A correlation in the Ising model with couplings of both signs on the medial martini lattice with two types of bond

The infinite medial martini lattice has sites A to F in each cell (x,y). With a bare letter meaning cell 0, the bonds of type 1 are the translates of A–B, A–C, A–E(1,−1), A–F(0,−1), B–E, C–F, D–E, D–F and E–F(−1,0); those of type 2 are the translates of B–C, B–D and C–D. Each site has a spin + or −, and δᵢⱼ is 1 for equal spins and 0 otherwise. The Boltzmann weight has a factor (2/3)^δᵢⱼ for each bond of type 1 and (5/3)^δᵢⱼ for each bond of type 2. Up to a shift of the energy's zero, that is H = −ΣJσᵢσⱼ with βJ₁ = −0.203 and βJ₂ = 0.255. Bound ⟨δᵢⱼ⟩ on sites A and F(0,−1), averaged over the lattice's symmetries, in any periodic Gibbs state.

Bounds are rounded outwards (lower ones down, upper ones up), and the gaps between them come from the printed numbers.

Averaging over lattice symmetries and reversing all spins keeps a state Gibbs. In a Gibbs state any finite set of free sites has Boltzmann probabilities given its boundary (the Dobrushin–Lanford–Ruelle equations), but the boundary's distribution is unknown. So any quantity's average lies between its least and greatest conditional mean, and terms that average to zero by symmetry may be added to it first. The tables give these conditional means, with one boundary state for each distinct row of means, and in each ⟨X⟩ is the wanted average.

Let site 0 = A be free, with the boundary 1 = B, 2 = C, 3 = E(1,−1), 4 = F(0,−1). Take X = (δ₀₃ + δ₀₄)/2 and Y = δ₃₄. By symmetry ⟨X⟩ = ⟨Y⟩.
boundary | odds +:− | X | Y | X − (1/4)(X − Y)
++++ | 16:81 | 16/97 | 1 | 145/388
+++− | 4:9 | 1/2 | 0 | 0.375
++−− | 1:1 | 1/2 | 1 | 0.625
+−++ | 4:9 | 4/13 | 1 | 0.481
X − (1/4)(X − Y) is least at ++++, so ⟨X⟩ ≥ 145/388. X is greatest at +++− and ++−−, so ⟨X⟩ ≤ 1/2.

Let sites 0 = E(1,−1) and 1 = A be free, with the boundary 2 = B(1,−1), 3 = D(1,−1), 4 = F(0,−1), 5 = B, 6 = C. Take X = δ₀₁ and Y = (δ₀₄ + δ₁₄)/2. By symmetry ⟨X⟩ = ⟨Y⟩.
boundary | odds ++:+−:−+:−− | X | Y | X − (11/20)(X − Y) | X − (3/10)(X − Y)
+++++ | 64:324:324:729 | 0.5503 | 0.2693 | 0.396 | 0.466
++++− | 16:36:81:81 | 97/214 | 149/428 | 0.3954 | 0.422
+++−− | 16:16:81:36 | 52/149 | 129/298 | 471/1192 | 0.374
++−++ | 4:9:9:9 | 13/31 | 18/31 | 0.508 | 29/62
++−+− | 4:4:9:4 | 8/21 | 1/2 | 0.446 | 0.417
+−++− | 4:9:9:9 | 13/31 | 13/31 | 0.419 | 0.419
X − (11/20)(X − Y) is least at +++−−, so ⟨X⟩ ≥ 471/1192. X − (3/10)(X − Y) is greatest at ++−++, so ⟨X⟩ ≤ 29/62.

Let sites 0 = A, 1 = B and 2 = C be free, with the boundary 3 = E(1,−1), 4 = F(0,−1), 5 = E, 6 = D, 7 = F. Take X = (δ₀₃ + δ₀₄)/2, Y = δ₃₄, V = δ₀₆ and W = (δ₁₇ + δ₂₅)/2. By symmetry ⟨X⟩ = ⟨Y⟩ and ⟨V⟩ = ⟨W⟩.
boundary | X | Y | V | W | X − (3/14)(X − Y) | X − (7/48)(X − Y) − (5/37)(V − W)
+++++ | 0.2967 | 1 | 0.2967 | 0.5807 | 0.447 | 0.438
++++− | 0.2595 | 1 | 0.2595 | 0.5637 | 0.418 | 0.409
+++−+ | 313/781 | 1 | 468/781 | 214/781 | 0.529 | 0.444
+++−− | 84/233 | 1 | 149/233 | 531/932 | 0.498 | 0.44435
++−+− | 0.228 | 1 | 0.228 | 0.207 | 0.393 | 0.338
++−−− | 0.319 | 1 | 0.681 | 0.486 | 0.465 | 0.392
+−+++ | 1/2 | 0 | 1777/3649 | 1948/3649 | 11/28 | 0.433
+−++− | 1/2 | 0 | 149/338 | 383/676 | 11/28 | 0.444
+−+−+ | 1/2 | 0 | 208/521 | 124/521 | 11/28 | 0.405
X − (3/14)(X − Y) is least at +−+++, +−++− and +−+−+, so ⟨X⟩ ≥ 11/28. X − (7/48)(X − Y) − (5/37)(V − W) is greatest at +++−−, so ⟨X⟩ ≤ 0.4444.

Using every such identity gives a linear program for the boundary states' probabilities. Each row below adds one set of free sites, which replaces any that it contains. Gaps are relative to |⟨δᵢⱼ⟩ − 1/2|, the distance from random states, which is 0.0805 at the last row's midpoint.
region added | unknowns | ⟨δᵢⱼ⟩ ≥ | ⟨δᵢⱼ⟩ ≤ | gap | time
each single site | 12 | 0.374 | 0.500 | 157% | <0.01 s
B, C | 12 | 0.374 | 0.500 | 157% | <0.01 s
E(1,−1), A | 16 | 0.397 | 0.452 | 68% | <0.01 s
A, B | 32 | 0.400 | 0.444 | 55% | 0.02 s
B, C, D | 28 | 0.400 | 0.444 | 55% | 0.01 s
A, B, C | 22 | 0.400 | 0.444 | 55% | 0.01 s
A, B, C, D | 16 | 0.400 | 0.444 | 55% | <0.01 s
E(1,−1), A, B, C, D | 16 | 0.411 | 0.428 | 21% | <0.01 s
F(0,−1), E(1,−1), A, B, C, D | 20 | 0.414 | 0.427 | 16% | <0.01 s
B(0,−1), C(0,−1), D(0,−1), F(0,−1), A, B, C | 52 | 0.4164 | 0.4227 | 7.8% | 0.04 s

In row 10, the range is [0.3997, 0.4635] from one region and its own symmetries alone, the same with identities between single sites and [0.4164, 0.4227] with those between pairs. The largest shifts, in total variation, that each neighbour alone can cause in a site's distribution sum to as much as 2×5/26 + 2×576/2353 ≈ 0.874, so Dobrushin's criterion proves the Gibbs state unique. With the weight (2/3)^(δᵢⱼ) changed to w^(δᵢⱼ), row 10 gives [0.3445, 0.3899] at w = 1/3, [0.3739, 0.3988] at w = 1/2, [0.4501, 0.4510] at w = 4/5 and [0.4688, 0.4690] at w = 7/8.